(s + p)⊗t₁ᵤ pseudo-Jahn–Teller model: lowest level of a sector

A level |s⟩ (σz = −1) and three degenerate levels |i⟩ (σz = +1) are mixed by three degenerate vibrations aᵢ. Their number of quanta, N = Σaᵢ†aᵢ, has no cut-off, and in units of one quantum
H = N + 0.25σz + 0.8Σᵢ(|s⟩⟨i| + |i⟩⟨s|)(aᵢ + aᵢ†).
Enclose the lowest energy E among the states that H connects to |s⟩ with no quanta.

Bounds are rounded outwards (lower ones down, upper ones up). Gaps, misses and percentage errors come from the printed numbers.

Rotations and reflections leave one state for each N: (Σaᵢ†²)ʲ on the starting state for N = 2j, and Σaᵢ†|i⟩⟨s| on that for N = 2j+1. Raising an |s⟩ state gives Σaᵢaᵢ† = N + 3 as the squared norm, and lowering it gives N. In this chain d(n) = ⟨n|H|n⟩ and β(n) = ⟨n−1|H|n⟩², counting sites from 0.
d(2j) = 2j − 0.25, β(2j) = 0.64(2j).
d(2j+1) = (2j+1) + 0.25 = 2j + 1.25, β(2j+1) = 0.64(2j+3).
Thus d = −0.25, 1.25, 1.75, 3.25, 3.75, 5.25, 5.75, 7.25, … and β = 0, 1.92, 1.28, 3.2, 2.56, 4.48, 3.84, 5.76, ….

For any weight q > 0, a link can lower the energy by at most qψ(n)² + (β/q)ψ(n−1)², by a completed square. So H ≥ diag R, with R(n) = d(n) − q(n) − β(n+1)/q(n+1) and q(0) = 0. The weights q(2j) = 2j and q(2j+1) = 0.625(2j+3) give
R(2j) = 2j − 0.25 − 2j − 1.024 = −1.274,
R(2j+1) = 2j + 1.25 − 0.625(2j+3) − 0.64 = 0.75j − 1.265.
So R = −1.274, −1.265, −1.274, −0.515, −1.274, … and E ≥ R(0) = −1.274.

Now keep sites 0 to 6 exact. For the tail, q(2j) = 0.64(2j) and q(2j+1) = 0.64(2j+3) give
R(2j) = 2j − 0.25 − 0.64(2j) − 1 = 0.72j − 1.25,
R(2j+1) = 2j + 1.25 − 0.64(2j+3) − 1 = 0.72j − 1.67.
Beyond site 6, R(n) ≥ R(7) = 0.49 ≥ x = −1.254, so there the pivots of H − x, eliminated inwards by p(n) = d(n) − x − β(n+1)/p(n+1), are at least q(n). From q(7) = 5.76, rounding down:
p(6): 7.004 − 5.76/5.76 → 6.004
p(5): 6.504 − 3.84/6.004 → 5.864
p(4): 5.004 − 4.48/5.864 → 4.24
p(3): 4.504 − 2.56/4.24 → 3.9
p(2): 3.004 − 3.2/3.9 → 2.183
p(1): 2.504 − 1.28/2.183 → 1.917
p(0): 1.004 − 1.92/1.917 → 0.002
All are positive, so E ≥ −1.254. The state ψ = (50, −36, 19, −9, 3, −1) has Σψ² = 4248 and Σdψ² = −625 + 1620 + 631.75 + 263.25 + 33.75 + 5.25 = 1929, and the links subtract 2(1800√1.92 + 684√1.28 + 171√3.2 + 27√2.56 + 3√4.48) ≥ 7246.9, so ⟨H⟩ ≤ (1929 − 7246.9)/4248 ≤ −1.251.

The coupling lowers the level by S = d(0) − E ≈ 1.00. Each row is a separate certificate, whose pivots keep more digits than the worked ones.
last site kept | lower (pivots) | upper (chain cut there) | gap/S | time
1 | −1.41 | −1.07 | 0.34 | 3 ms
2 | −1.269 | −1.201 | 0.068 | 3 ms
4 | −1.2530 | −1.2507 | 0.0023 | 3 ms
5 | −1.25245 | −1.25213 | 3.2e-4 | 3 ms
7 | −1.2523132 | −1.2523103 | 2.9e-6 | 4 ms
9 | −1.252311990 | −1.252311974 | 1.6e-8 | 3 ms

The bound −1.274 misses by 2.2% of S, of which 76% is ⟨R⟩ − R(0) and 24% the dropped squares. Uncertified, ⟨N⟩ ≈ 0.538 and ⟨σz⟩ ≈ −0.348.

Second-order perturbation theory about site 0 gives −0.25 − 1.92/1.5 ≈ −1.530, which is too low by 28% of S. Fourth order adds (1.92/1.5²)(1.92/1.5 − 1.28/2) ≈ 0.546, and the sum, −0.984, is too high by 27% of S.

With the couplings scaled by λ, new round weights, and the miss and S taken from each row's upper bound:
λ | bound from the least R | E | its miss/S
0.25 | −0.33000 | [−0.32801, −0.32800] | 2.6%
0.5 | −0.5700 | [−0.5430, −0.5429] | 9.3%
1.5 | −2.440 | [−2.225, −2.224] | 11%
2 | −3.710 | [−3.443, −3.442] | 8.4%
3 | −7.210 | [−6.715, −6.714] | 7.7%